Casimir bounds for Mn₅ as a ring of 5 with second-neighbour bonds

All 5 sites are Mn³⁺ (s = 2). H = Σ J Sᵢ·Sⱼ over 10 bonds (model values, cm⁻¹):
J = 20 on 1–3, 1–4, 2–4, 2–5, 3–5
J = −8 on 1–2, 1–5, 2–3, 3–4, 4–5
Bound E₀, the lowest of its 3125 energies, by splitting H into solvable pieces.

Bounds are rounded outwards (lower ones down, upper ones up). Gaps, the slack and its shares come from the printed numbers.

If H is a sum of pieces, E₀ is at least the sum of their lowest eigenvalues. S(A) sums the spins on the sites A, so S(A)² = Σ s(s+1) + 2Σ Sᵢ·Sⱼ. Two such spins of sizes a and b, coupled to c (written a ⊗ b → c), have S(A)·S(B) = [c(c+1) − a(a+1) − b(b+1)]/2. Images are under the 10 symmetries generated by (2 5)(3 4) and (1 2 3 4 5).

Minimizing each bond, E₀ ≥ −5×8×2×2 − 5×20×2×(2 + 1) = −760. That would need S₁·S(3,4) = −2×6 = −12, below its minimum −10.

A star is a site with some of its neighbours. A linear program shares the couplings among stars:
  10 S₁·S(3,4) ≥ −10×2×(4 + 1) = −100; likewise S₂·S(4,5), S₃·S(1,5), S₄·S(1,2) and S₅·S(2,3)
  −8 S₁·S₂ ≥ −8×2×2 = −32; likewise S₁·S₅, S₂·S₃, S₃·S₄ and S₄·S₅
Pairs in several pieces get their full J: 2×10 = 20 on 1–3 (and pairs equivalent by symmetry). So E₀ ≥ −5×100 − 5×32 = −660. Cliques such as S(1…5)² gain nothing. Bicliques such as S(1,2)·S(3,4,5) gain nothing.

S(A)², S(B)² and S(A)·S(B) commute, so mixed pieces are solvable too, bonded or not:
  −(52/9) S₁·S(2,5) + (26/9) S(2,5)² is least at 2 ⊗ 2 → 4: −(52/9)×4 + (26/9)×6 = −52/9 [5 images]
  (64/9) S₁·S(3,4) + (16/9) S(3,4)² is least at 2 ⊗ 4 → 2: (64/9)×(−10) + (16/9)×20 = −320/9 [5 images]
Pairs in several pieces get their full J: 32/9 − 2×52/9 = −8 on 1–2; 2×64/9 + 52/9 = 20 on 1–3 (and pairs equivalent by symmetry). Subtract the squares' s(s+1) terms, (140/3)×6 = 280. So E₀ ≥ −5×52/9 − 5×320/9 − 280 = −1460/3.

Any state's mean energy bounds E₀ from above. A collinear state with 2, 3 down frustrates 1–2, 1–4, 3–4 and gives −4×80 − 3×32 + 2×32 + 80 = −272. In a coupled state Sᵢ acts as gᵢS(A) (projection theorem), with g = 1 at first. Joining A to B adds the energy K times the product S(A)·S(B), where K = Σ J gᵢgⱼ over the bonds between them:
  Align S(2,3) to 4: g = 1/2, inner bonds −8×4 = −32.
  S₁ with S₄, 2 ⊗ 2 → 2: product (6 − 6 − 6)/2 = −3, K = 20, energy −60; g scales by 1/2 and 1/2.
  S(1,4) with S₅, 2 ⊗ 2 → 4: product (20 − 6 − 6)/2 = 4, K = −2×8×(1/2) = −8, energy −32; g scales by 1/2 and 1/2.
  S(1,4,5) with S(2,3), 4 ⊗ 4 → 0: product (0 − 20 − 20)/2 = −20, K = −2×8×(1/4)×(1/2) + 2×20×(1/4)×(1/2) + 2×20×(1/2)×(1/2) = 13, energy −260.
So E₀ ≤ −2×32 − 60 − 260 = −384, with S = 0.

method | certified E₀ | relative gap to −471.89
10 bonds | ≥ −760.00 | 61%
+ 55 stars | ≥ −660.00 | 40%
+ 16 cliques | ≥ −660.00 | 40%
+ 25 bicliques | ≥ −660.00 | 40%
10 pieces as above | ≥ −486.67 | 3.1%
SDP, ⟨O†O⟩ ≥ 0 for O linear in the spins (2 moments, <0.1 s) | ≥ −559.58 | 19%
SDP, O quadratic (11 moments, <0.1 s) | ≥ −472.83 | 0.20%
collinear | ≤ −272.00 | 42%
coupled | ≤ −384.00 | 19%
diagonalization (blocks ≤ 70, <0.1 s) | −471.90 to −471.89 | 0

Uncertified ⟨Sᵢ·Sⱼ⟩, averaged over images, in the ground state (coupled state in brackets): 1.23 (0.60) on 1–2, −4.23 (−3.60) on 1–3. The last split's slack, −471.89 + 486.67 = 14.78, divides among its pieces by how far their means in that state (from unrounded correlations) exceed their minima:
piece | mean | minimum | share with images
−(52/9) S₁·S(2,5) + (26/9) S(2,5)² | −3.95 | −52/9 | 62%
(64/9) S₁·S(3,4) + (16/9) S(3,4)² | −34.43 | −320/9 | 38%

Diagonalization finds S = 0 for the ground state. It puts other total spins, led by 1, above −452.98, so at least 18.91 cm⁻¹ higher.